Casimir bounds for Mn₁₀ as a 10-site fragment of the face-centred cubic lattice

Sites 1, 2, 5, 6, 9, 10 are Mn³⁺ (s = 2); sites 3, 4, 7, 8 are Mn⁴⁺ (s = 3/2). H = Σ J Sᵢ·Sⱼ over 15 bonds (model values, cm⁻¹):
J = 20 on 1–3, 1–4, 2–7, 2–8, 3–4, 3–5, 3–9, 4–6, 4–9, 5–7, 6–8, 7–8, 7–10, 8–10
J = −4 on 5–6
Bound E₀, the lowest of its 4,000,000 energies, by splitting H into solvable pieces.

Bounds are rounded outwards (lower ones down, upper ones up). Gaps, the slack and its shares come from the printed numbers.

If H is a sum of pieces, E₀ is at least the sum of their lowest eigenvalues. S(A) sums the spins on the sites A, so S(A)² = Σ s(s+1) + 2Σ Sᵢ·Sⱼ. Two such spins of sizes a and b, coupled to c (written a ⊗ b → c), have S(A)·S(B) = [c(c+1) − a(a+1) − b(b+1)]/2. Images are under the 16 symmetries generated by (2 10), (3 4)(5 6)(7 8) and (1 2)(3 7)(4 8)(9 10).

Minimizing each bond, E₀ ≥ −12×20×(3/2)×(2 + 1) − 2×20×(3/2)×(3/2 + 1) − 4×2×2 = −1246. That would need S₃·S(1,4,5,9) = −3×4.5 − 3.75 = −17.25, below its minimum −12.75.

A star is a site with some of its neighbours. A linear program shares the couplings among stars:
  10 S₃·S(1,4,5,9) ≥ −10×(3/2)×(15/2 + 1) = −127.5; likewise S₄·S(1,3,6,9), S₇·S(2,5,8,10) and S₈·S(2,6,7,10)
  10 S₃·S(1,5,9) ≥ −10×(3/2)×(6 + 1) = −105; likewise S₄·S(1,6,9), S₇·S(2,5,10) and S₈·S(2,6,10)
  −4 S₅·S₆ ≥ −4×2×2 = −16
Pairs in several pieces get their full J: 2×10 = 20 on 1–3, 3–4, 3–5 (and pairs equivalent by symmetry). So E₀ ≥ −4×127.5 − 4×105 − 16 = −946. No weights do better: ⟨Sᵢ·Sⱼ⟩ = −3.25 on 1–3, 1–4, 2–7, 2–8, 3–9, 4–9, 7–10, 8–10; −2.25 on 3–4, 7–8; −4 on 3–5, 4–6, 5–7, 6–8; 4 on 5–6 obeys all such inequalities at this energy. But it makes S(1,3,4)² = 13.5 + 2×(−2×3.25 − 2.25) = −4, below its minimum 0.

Adding triangles:
  10 S₃·S(1,5,9) ≥ −10×(3/2)×(6 + 1) = −105; likewise S₄·S(1,6,9), S₇·S(2,5,10) and S₈·S(2,6,10)
  5 S(1,3,4)² ≥ 0; likewise S(2,7,8)², S(3,4,9)² and S(7,8,10)²
  10 S₅·S(3,7) ≥ −10×2×(3 + 1) = −80; likewise S₆·S(4,8)
  −4 S₅·S₆ ≥ −4×2×2 = −16
Pairs in several pieces get their full J: 2×10 = 20 on 1–3, 3–4, 3–5 (and pairs equivalent by symmetry). Subtract the squares' s(s+1) terms, 40×3.75 + 20×6 = 270. So E₀ ≥ −4×105 − 2×80 − 16 − 270 = −866. Bicliques such as S(1,9)·S(3,4) gain nothing.

S(A)², S(B)² and S(A)·S(B) commute, so mixed pieces are solvable too, bonded or not:
  −0.9 S₁·S(2,5,6,7,8,10) + 0.175 S(2,5,6,7,8,10)² is least at 2 ⊗ 5 → 7: −0.9×10 + 0.175×30 = −3.75 [4 images]
  −0.85 S₅·S(1,2,4,6,8,9) + 0.15 S(1,2,4,6,8,9)² is least at 2 ⊗ 5 → 7: −0.85×10 + 0.15×30 = −4 [8 images]
  −1.2 S(5,6)·S(1,2,9,10) + 0.7 S(5,6)² + 0.3 S(1,2,9,10)² is least at 4 ⊗ 8 → 12: −1.2×32 + 0.7×20 + 0.3×72 = −2.8
  9.65 S₃·S(1,4,5,9) + 1.35 S(1,4,5,9)² is least at 3/2 ⊗ 9/2 → 3: 9.65×(−8.25) + 1.35×24.75 = −46.2 [4 images]
  6.05 S₃·S(1,5,9) + 0.175 S(1,5,9)² is least at 3/2 ⊗ 6 → 9/2: 6.05×(−10.5) + 0.175×42 = −56.175 [4 images]
  2.4 S₅·S(3,7) − 0.6 S(3,7)² is least at 2 ⊗ 3 → 1: 2.4×(−8) − 0.6×12 = −26.4 [2 images]
  −8.6 S₁·S₉ ≥ −8.6×2×2 = −34.4; likewise S₂·S₁₀
Pairs in several pieces get their full J: 0.6 + 4×0.3 − 2×0.9 = 0 on 1–2; 9.65 + 6.05 + 2.7 + 2×0.35 + 3×0.3 = 20 on 1–3; 2.7 + 3×0.35 + 3×0.3 − 3×0.85 − 0.9 − 1.2 = 0 on 1–5; 3×0.3 − 0.9 = 0 on 1–7; 2×2.7 + 0.6 + 4×0.35 + 4×0.3 − 8.6 = 0 on 1–9; 2×9.65 + 2×0.35 = 20 on 3–4; 9.65 + 6.05 + 2.4 + 2×0.35 + 4×0.3 = 20 on 3–5; 2.7 + 2×0.35 − 4×0.85 = 0 on 3–6; 4×0.3 − 1.2 = 0 on 3–7; 1.4 + 4×0.35 − 8×0.85 = −4 on 5–6 (and pairs equivalent by symmetry). Subtract the squares' s(s+1) terms, 28.5×6 + 6.8×3.75 = 196.5. So E₀ ≥ −4×3.75 − 8×4 − 2.8 − 4×46.2 − 4×56.175 − 2×26.4 − 2×34.4 − 196.5 = −777.4.

Any state's mean energy bounds E₀ from above. A collinear state with 3, 4, 7, 8 down frustrates 3–4, 7–8 and gives −12×60 − 16 + 2×45 = −646. In a coupled state Sᵢ acts as gᵢS(A) (projection theorem), with g = 1 at first. Joining A to B adds the energy K times the product S(A)·S(B), where K = Σ J gᵢgⱼ over the bonds between them:
  Align S(1,6,9) to 6: g = 1/3.
  Align S(2,5,10) to 6: g = 1/3.
  Align S(3,8) to 3: g = 1/2.
  S(1,6,9) with S₄, 6 ⊗ 3/2 → 9/2: product (24.75 − 42 − 3.75)/2 = −10.5, K = 3×20×(1/3) = 20, energy −210; g scales by (42 − 10.5)/24.75 = 14/11 and −3/11.
  S(2,5,10) with S₇, 6 ⊗ 3/2 → 9/2: product (24.75 − 42 − 3.75)/2 = −10.5, K = 3×20×(1/3) = 20, energy −210; g scales by (42 − 10.5)/24.75 = 14/11 and −3/11.
  S(1,4,6,9) with S(2,5,7,10), 9/2 ⊗ 9/2 → 9: product (90 − 24.75 − 24.75)/2 = 20.25, K = −4×(14/33)×(14/33) = −784/1089, energy −1764/121; g scales by 1/2 and 1/2.
  S(1,2,4,5,6,7,9,10) with S(3,8), 9 ⊗ 3 → 6: product (42 − 90 − 12)/2 = −30, K = 6×20×(7/33)×(1/2) + 2×20×(−3/22)×(1/2) = 10, energy −300.
So E₀ ≤ −2×210 − 1764/121 − 300 < −734.57, with S = 6.

method | certified E₀ | relative gap to −759.97
15 bonds | ≥ −1246.00 | 64%
+ 56 stars | ≥ −946.00 | 24%
+ 4 triangles | ≥ −866.00 | 14%
+ 4 bicliques | ≥ −866.00 | 14%
25 pieces as above | ≥ −777.40 | 2.3%
best mixed pieces found (0.4 s) | ≥ −773.68 | 1.8%
SDP, ⟨O†O⟩ ≥ 0 for O linear in the spins (11 moments, <0.1 s) | ≥ −1012.43 | 33%
SDP, O quadratic (164 moments, 0.1 s) | ≥ −761.54 | 0.21%
collinear | ≤ −646.00 | 15%
coupled | ≤ −734.57 | 3.3%
matrix-product state (80 multiplets kept, S = 6, 1 s) | ≤ −759.97 | 0

Uncertified ⟨Sᵢ·Sⱼ⟩, averaged over images, in the matrix-product state (coupled state in brackets): −3.43 (−3.34) on 1–3, 1.99 (2.05) on 3–4, −3.47 (−3.34) on 3–5, 3.32 (3.64) on 5–6. The last split's slack, −759.97 + 777.4 = 17.43, divides among its pieces by how far their means in that state (from unrounded correlations) exceed their minima:
piece | mean | minimum | share with images
2.4 S₅·S(3,7) − 0.6 S(3,7)² | −23.4 | −26.4 | 34%
9.65 S₃·S(1,4,5,9) + 1.35 S(1,4,5,9)² | −45.25 | −46.2 | 22%
6.05 S₃·S(1,5,9) + 0.175 S(1,5,9)² | −55.35 | −56.175 | 19%
−0.85 S₅·S(1,2,4,6,8,9) + 0.15 S(1,2,4,6,8,9)² | −3.69 | −4 | 14%
−0.9 S₁·S(2,5,6,7,8,10) + 0.175 S(2,5,6,7,8,10)² | −3.47 | −3.75 | 6%
−1.2 S(5,6)·S(1,2,9,10) + 0.7 S(5,6)² + 0.3 S(1,2,9,10)² | −2.06 | −2.8 | 4%
−8.6 S₁·S₉ | −34.4 | −34.4 | 0%
Rounding makes the shares total 99%.